Critical couplings of the Woods–Saxon well of radius 6 in four dimensions, from Birman–Schwinger traces

In the continuum in four dimensions, H = −∇² − g v(r) (ħ = 1, mass ½), with v(r) = 1/(1 + e^(r − 6)). Bound states with ℓ = 0 appear at couplings g₁ < g₂ < …. Bound the first two from the sums Tₙ = Σⱼ gⱼ⁻ⁿ, then repeat for ℓ = 1 and for ℓ = 2.

Bounds are rounded outwards (lower ones down, upper ones up). Percentages come from the printed numbers.

At zero energy the radial function is f, with f″ + 3f′/r = −g v f and f(0) = 1. It decays when the Jost function D(g) = f(∞) vanishes. Expanding f = Σ(−g)ⁿfₙ gives f₀ = 1 and fₙ₊₁(r) = ∫₀^r s v(s) [1 − (s/r)²] fₙ(s) ds/2, and these nested integrals were enclosed with piecewise Taylor polynomials in 0.5 s. With D = Σ(−g)ⁿdₙ:

d₁ = ∫ r v dr/2 ≈ 9.821228
d₂ ≈ 27.26080, d₃ ≈ 35.49145, d₄ ≈ 26.81507, d₅ ≈ 13.23502, d₆ ≈ 4.602918

Decimals are shown rounded, and later steps use unrounded values. D is the determinant Π(1 − g/gⱼ) of a positive kernel, so T₁ = d₁, T₂ = d₁T₁ − 2d₂, and so on by Newton's identities:

T₂ ≈ 96.456528 − 54.521594 ≈ 41.93493
T₃ ≈ 411.85257 − 267.73451 + 106.47435 ≈ 250.5924
T₄ ≈ 2461.125 − 1143.180 + 348.570 − 107.260 ≈ 1559.255
T₅ ≈ 9773.600, T₆ ≈ 61353.99

Positivity means Tₙ^(−1/n) < g₁ < Tₙ₋₁/Tₙ. By Bonferroni's inequalities, the first zero of D cut off at order n is a lower bound for odd n and an upper one for even n. A validated node count gives 0.159233492 < g₁ < 0.159233493, and brackets give each printed bound's relative error, from the middle of that interval.

n | Tₙ^(−1/n) | Tₙ₋₁/Tₙ | zero at order n
1 | 0.101 (37%) | none | 0.101 (37%)
2 | 0.1544 (3.0%) | 0.235 (48%) | none
3 | 0.15861 (0.39%) | 0.1674 (5.1%) | 0.1551 (2.6%)
4 | 0.159136 (0.061%) | 0.1608 (0.98%) | 0.15962 (0.24%)
5 | 0.159216 (0.011%) | 0.15954 (0.19%) | 0.159212 (0.013%)
6 | 0.1592304 (0.0019%) | 0.159299 (0.041%) | 0.15923436 (0.00054%)

Four traces also define a 2×2 Ritz problem, (T₁ − gT₂)(T₃ − gT₄) = (T₂ − gT₃)², or g² − 1.854798g + 0.2711958 = 0. Its roots G₁ ≈ 0.160018 and G₂ ≈ 1.6948 give g₁ ≤ 0.16002, 2.0 times closer than T₃/T₄, and g₂ ≤ 1.695. Taking G₂⁻⁴ ≈ 0.121 out of T₄ raises that trace's bound from 0.1591368 to g₁ ≥ 0.1591399, which removes 3.2% of its error. Taking G₁⁻² ≈ 39.054 out of T₂ gives g₂ ≥ 0.589, which is 19% below the node count's g₂ ≈ 0.72442.

For ℓ = 1, the kernel is [1 − (s/r)⁴]/4:
d₁ = ∫ r v dr/4 ≈ 4.910614
d₂ ≈ 8.834001, d₃ ≈ 8.372493, d₄ ≈ 4.922517
T₂ ≈ 24.114132 − 17.668001 ≈ 6.446131
T₃ ≈ 31.65446 − 43.38037 + 25.11748 ≈ 13.39157
T₄ ≈ 65.76085 − 56.94512 + 41.11408 − 19.69007 ≈ 30.23974
Then g² − 3.986632g + 1.552300 = 0, so 0.4264 ≤ g₁ ≤ 0.4374 and, from T₂, 0.90 ≤ g₂ ≤ 3.55.

For ℓ = 2, the kernel is [1 − (s/r)⁶]/6:
d₁ = ∫ r v dr/6 ≈ 3.273743
d₂ ≈ 4.338371, d₃ ≈ 3.217932, d₄ ≈ 1.542133
T₂ ≈ 10.717392 − 8.676742 ≈ 2.040650
T₃ ≈ 6.680562 − 14.202711 + 9.653797 ≈ 2.131648
T₄ ≈ 6.978468 − 8.853096 + 10.534683 − 6.168530 ≈ 2.491525
Then g² − 7.044080g + 5.207593 = 0, so 0.7960 ≤ g₁ ≤ 0.840 and, from T₃, 1.31 ≤ g₂ ≤ 6.21.

In these two cases node counts give g₁ ≈ 0.42818 and 0.80440, and g₂ ≈ 1.2195 and 1.8203, so g₂/g₁ goes from 4.55 to 2.85 and 2.26. Bargmann's 1/T₁ now falls short of g₁ by 52% and 62%, and T₂^(−1/2) by 8.0% and 13%. These intervals don't order the second ℓ = 0 level and the first ℓ = 2 level, which the node count puts at g ≈ 0.72442 and 0.80440.